One biased qubit and two modes with transverse and anisotropic coupling

With Pauli matrices X, Y, Z and untruncated oscillators a and b, in units of a's quantum,
H = 0.1X + 0.5Z + a†a + 1.5b†b + 0.8X(a + a†) + [(0.8X + 0.4iY)b† + h.c.].
Bound the ground energy E from below, by sums of squares and by constraints on the ground state's moments.

Bounds are rounded outwards (lower ones down, upper ones up). Gaps and percentages come from the printed numbers, unless stated otherwise.

H is real. A Ritz state with up to 10 quanta gives E ≤ −1.38144887, which is S ≈ 0.872 below the uncoupled level at −0.5099. Dropping the squares A†A with A = 0.8X + a and 1.5A†A with A = (8/15)X + (4/15)iY + b leaves −88/75 + 0.1X + (139/150)Z, so E ≥ −2.1054, a gap of 0.83 S.

Any other squares A†A may be dropped too, if what remains acts on the qubit alone. Letting A combine a, a†, b, b† and qubit operators of the same symmetry gives −1.5634, closing 75% of that gap. Further terms in A, the best pair first, with the runners-up in brackets:
Zb and Zb†: −1.4534, 90% closed (in their place, the pair with Za would reach about −1.4602 and that with iYa −1.5610).
Za and Za†: −1.4195, 95% closed (in their place, the pair with Xa would reach about −1.4448 and that with iYb −1.4479).
Xa and Xa†: −1.4124, 96% closed (in their place, the pair with iYa would reach about −1.4124 and that with Xb −1.4149).
Xb and Xb†: −1.4077, 96% closed (in their place, the pair with iYa would reach about −1.4092 and that with iYb −1.4120).

Pruned and rounded, such a certificate is H = R + Σ Qᵢⱼvᵢ†vⱼ, with Q positive semidefinite and given by its lower triangle:
v = (X, iY, Z, a, a†, b, b†, Zb, Zb†),
Q = [1.1; −0.285, 0.182; −0.034, 0.05, 0.025; 0.661, −0.104, 0.041, 0.92; 0.139, −0.104, −0.041, 0, 0.08; 0.641, −0.021, 0.02, −0.04, −0.009, 1.268; 0.11, −0.058, −0.02, 0.009, 0.04, 0.054, 0.025; 0.18, −0.047, −0.03, 0.063, 0.065, 0.035, 0.032, 0.148; −0.183, 0.096, 0.03, −0.065, −0.063, −0.032, −0.035, −0.054, 0.059].
Expanding reproduces H's terms with oscillators, for example:
Xa: 0.661 + 0.139 = 0.8
Xb: 0.641 + 0.11 − 0.047 + 0.096 = 0.8
iYb: −0.18 − 0.183 + 0.021 − 0.058 = −0.4
a†a: 0.92 + 0.08 = 1
b†b: 1.268 + 0.025 + 0.148 + 0.059 = 1.5
b: −0.03 + 0.03 = 0
iYa: 0.104 − 0.104 = 0
Za: 0.041 − 0.041 = 0
Zb: 0.02 − 0.02 = 0
ab: 0.009 − 0.009 = 0
What remains is R = −1.471, so E ≥ −1.471. This short version closes 88% of the first gap.

Allowing every A that is linear in the oscillators is the same as minimizing ⟨H⟩ over moments of degree 2 with all ⟨A†A⟩ ≥ 0, and gives −1.4076. An eigenstate also has ⟨[H, O]⟩ = 0, which that optimum violates. Of the most violated cases, these four gain most, with shares from unrounded bounds:
[H, Xa] = −0.8 − Xa + iYa − 0.8(Zab − Zb†a) has the mean 0.094. Imposed alone, it closes 20% of what is left.
[H, Xb] = −0.8 + 0.4Z − 1.5Xb + iYb − 0.8(Zb² − Zb†b) has the mean 0.080. Imposed alone, it closes 7.8% of what is left.
[H, iYa] = −0.8Z + Xa − iYa − 0.2Za − 1.6(Za² + Za†a + Zab + Zb†a) has the mean 0.12. Imposed alone, it closes 3.2% of what is left.
[H, iYb] = 0.4 − 0.8Z + Xb − 1.5iYb − 0.2Zb − 1.6(Zab + Za†b + Zb² + Zb†b) has the mean 0.079. Imposed alone, it closes 2.0% of what is left.
A ground state has ⟨O†[H, O]⟩ ≥ 0 as well, since O cannot lower its energy. The cases that limit the fourth moments are
O = a²: ⟨1.6Xa†²a + 2a†²a²⟩ ≤ 0.
O = ab: ⟨0.8(Xa†b†a + Xa†b†b) + 0.4iYa†b†a + 2.5a†b†ab⟩ ≤ 0.
O = b²: ⟨1.6Xb†²b + 0.8iYb†²b + 3b†²b²⟩ ≤ 0.

In the table O runs over the products whose commutator fits the degree, and ⟨Oᵢ†[H, Oⱼ]⟩ is a positive matrix.
constraints | moments | lower bound | gap/S | time
degree 2: squares | 32 | −1.4076 | 0.030 | 9 ms
and [H, O] | 32 | −1.3930 | 0.013 | 10 ms
and O†[H, O] | 32 | −1.3930 | 0.013 | 10 ms
degree 4: squares alone | 145 | −1.4076 | 0.030 | 50 ms
and O†[H, O] for O = a², ab, b² | 145 | −1.3829 | 0.0017 | 40 ms
and [H, O] | 145 | −1.38199 | 6.2e-4 | 40 ms
and O†[H, O] | 145 | −1.38144968 | 9.3e-7 | 0.1 s
Squares of degree 4 alone gain nothing, as their quartic terms cannot cancel. The solver's residuals are bounded with the ground state's ‖aᵏψ‖ ≤ 0.8ᵏ and ‖bᵏψ‖ ≤ 0.8ᵏ, which follow from taking those powers for O. Maximizing ⟨H⟩ under the last row's constraints gives E ≤ −1.38065 with no trial state.

With ⟨H⟩ held below the Ritz bound, the sixth row encloses these moments of the equal mixture of ground states:
moment | first row's optimum (uncertified) | proved
⟨X⟩ | −0.367 | [−0.49, −0.46]
⟨Z⟩ | −0.446 | [−0.451, −0.447]
⟨Xa⟩ | −0.601 | [−0.561, −0.557]
⟨Xb⟩ | −0.486 | [−0.459, −0.457]
⟨iYb⟩ | 0.200 | [0.194, 0.197]
⟨a²⟩ | 0.481 | [0.445, 0.449]
⟨a†a⟩ | 0.390 | [0.349, 0.355]
⟨b†b⟩ | 0.240 | [0.214, 0.217]